Moment hierarchy for the spin-1/2 Heisenberg model on the NiAs net

Spins 1/2 sit on the infinite NiAs net (octahedral and trigonal-prismatic sites). Its 3D cell has four sites (A1, A2, B1, B2), and B1(1,0,0) is B1 shifted by (1,0,0) cells. Each cell's twelve bonds are equivalent, with J = 1: A1–B1, A1–B1(1,0,0), A1–B1(0,−1,0), A1–B2, A1–B2(−1,0,0), A1–B2(0,1,0), A2–B1, A2–B1(1,0,0), A2–B1(0,−1,0), A2–B2(0,0,−1), A2–B2(−1,0,−1), A2–B2(0,1,−1).
H = Σ J Sᵢ·Sⱼ counts each bond once, with ħ = 1. Bound the ground-state energy per site, e.

Bounds and proved ranges are rounded outwards (lower ends down, upper ends up), and a tiny safety margin can shift even round values. Gaps and percentages come from the printed numbers.

Let c be the mean of ⟨S·S⟩ over the bonds. Then e = 3c. Squares give a first bound. Their four-spin terms cancel by S×S = iS, and an unbonded pair is given its extreme S·S.
Let S be A1's spin, and L the sum over B1, B1(1,0,0), B1(0,−1,0), B2, B2(−1,0,0), B2(0,1,0). For U = −4S − 0.5 L + iS×L and V = 2 + S·L,
  0 ≤ U†·U + V² = 16 + 14S·L + L².
On average S·L = 6c and L² ≤ 12, so 84c ≥ −28.
Multiplying by 1/28 gives e ≥ −1.0000.

Any state bounds e from above. These repeat a unit along the given cell vectors, perhaps with commuting or disjoint gates on top, so that interval arithmetic can evaluate them on the infinite lattice.
optimized unit | repeated by | e ≤
four unentangled spins | (1,0,0) (0,1,0) (0,0,1) | −0.75 + 10⁻⁶
four spins with 12 commuting gates exp(−iθSᶻSᶻ), one a bond, in local axes | (1,0,0) (0,1,0) (0,0,1) | −0.8848
one 16-site cluster | (1,2,0) (1,0,1) (1,0,−1) | −0.8341
one 16-site cluster joined by four 4-site gates | (2,2,0) (1,0,1) (1,0,−1) | −0.8716

The matrix ⟨P†Q⟩ over any list of operators is positive semidefinite in every state. A ground state averaged over symmetries keeps its energy, so entries can be equated under translations and 24 point operations, and many vanish or coincide by spin symmetries and time reversal. Optimizing over the remaining entries, or moments, is a semidefinite program, whose dual certificate is verified in interval arithmetic. Lists are centred on A1 and B1, with 1 included, and reach is the sum of an operator's sites' distances from the centre, in bonds. For example, with A1, B1, B2 as sites 0 to 2, the matrix's real part, summed over components, includes
P \ Q | S₀ | S₁ | S₂ | iS₀×S₁ | iS₀×S₂
S₀ | 3/4 | c | c | −c | −c
S₁ | c | 3/4 | ⟨S₁·S₂⟩ | c | 0
S₂ | c | ⟨S₁·S₂⟩ | 3/4 | 0 | c
iS₀×S₁ | −c | c | 0 | 3/8 − (1/2)c | (1/2)⟨S₁·S₂⟩
iS₀×S₂ | −c | 0 | c | (1/2)⟨S₁·S₂⟩ | 3/8 − (1/2)c

rung | operators added (how many at each centre) | moments | e ≥ | relative gap to −0.8848 | seconds
1 | Sᵢ to reach 1 (7+7) | 7 | −2.2501 | 154% | <0.1
2 | Sᵢ to reach 3 (69+67) | 70 | −2.2501 | 154% | <0.1
3 | Sᵢ·Sⱼ on bonds to reach 3 (36+36) | 124 | −1.4301 | 62% | 0.2
4 | Sᵢ×Sⱼ on bonds to reach 3 (36+36) | 230 | −0.9557 | 8.0% | 0.4
5 | rank-2 SᵢSⱼ on bonds to reach 3 (36+36) | 230 | −0.9557 | 8.0% | 0.5
6 | products of spins two steps apart to reach 2 (105+99) | 628 | −0.9333 | 5.5% | 1
7 | three-spin products to reach 3 (180+180) | 1137 | −0.9319 | 5.3% | 6
8 | Sᵢ to reach 4 (143+141); Sᵢ·Sⱼ on bonds to reach 5 (126+114); Sᵢ×Sⱼ on bonds to reach 5 (126+114); rank-2 SᵢSⱼ on bonds to reach 5 (126+114); three-spin products to reach 4 (228+228) | 4139 | −0.9228 | 4.3% | 52
Rank 2 is the symmetric traceless part of the tensor product, and pairs two steps apart get all three products. Three-spin products live on connected triples, as Sᵢ(Sⱼ·Sₖ) and Sᵢ·(Sⱼ×Sₖ). The levels of a six-arm star require 6c ≥ −2, but rungs 1, 2 and 3 have −4.500, −4.500 and −2.860. Rung 4 has −1.911.

Starting from rung 7's −0.9319, each group of operators is either dropped or extended by one shell, and the extensions' gains were used to choose rung 8:
operators | e ≥ if dropped | next reach (how many) | moments | e ≥ if extended
Sᵢ | −0.9416 | 4 (143+141) | 2015 | −0.9284
Sᵢ·Sⱼ on bonds | −0.9319 | 5 (126+114) | 1544 | −0.9319
Sᵢ×Sⱼ on bonds | −0.9408 | 5 (126+114) | 1945 | −0.9257
rank-2 SᵢSⱼ on bonds | −0.9319 | 5 (126+114) | 2352 | −0.9319
products of spins two steps apart | −0.9358 | not run | – | –
three-spin products | −0.9333 | 4 (228+228) | 1992 | −0.9318
Dropping Sᵢ costs most, 0.0097 or 21% of that rung's gap. Of the extensions that were run, that of Sᵢ×Sⱼ on bonds gains most, 0.0062 or 13% of that rung's gap. Adding Sᵢ·Sⱼ on bonds gained 0.82 at first, but none of that is lost by dropping them now.

Rung 8 raises the −1.0000 worked out above to −0.9228, with a separate certificate that isn't printed. So −0.9228 ≤ e ≤ −0.8848, which is 0.1348 to 0.1728 below the unentangled state's −0.75. Quantum Monte Carlo on 1024 sites at temperature 1/40 gives an uncertified −0.9026 ± 0.0002, 53% of the way from the lower bound to the upper. Minimizing and maximizing a mean under rung 7 and e ≤ −0.8848 bounds it too.
symmetry-averaged mean | rung 8, uncertified | proved range
S·S on A1–A2 (2 steps) | 0.224 | ≥ 0.127
S·S on A1–A1(1,0,0) (2 steps) | 0.215 | ≥ 0.139
S·S on A1–B1(1,1,0) (3 steps) | −0.211 | −0.288 to −0.089
S·S on A1–B1(0,0,1) (3 steps) | −0.209 | −0.302 to −0.041
S·S on A1–A1(0,0,1) (4 steps) | 0.204 | ≥ −0.116

At other values of the spin S, rung 7 and a state with commuting gates, its repeating unit and angles chosen afresh for each row, give these bounds, beside the rung's uncertified means, all divided by S²:
S | e/S² ≥ | e/S² ≤ | relative gap | c | S·S on A1–A2
1 | −3.3480 | −3.2601 | 2.7% | −1.12 | 0.95
3/2 | −3.2284 | −3.1712 | 1.8% | −1.08 | 0.97
2 | −3.1699 | −3.1275 | 1.4% | −1.06 | 0.98
5/2 | −3.1353 | −3.1016 | 1.1% | −1.05 | 0.98
3 | −3.1123 | −3.0844 | 0.90% | −1.04 | 0.98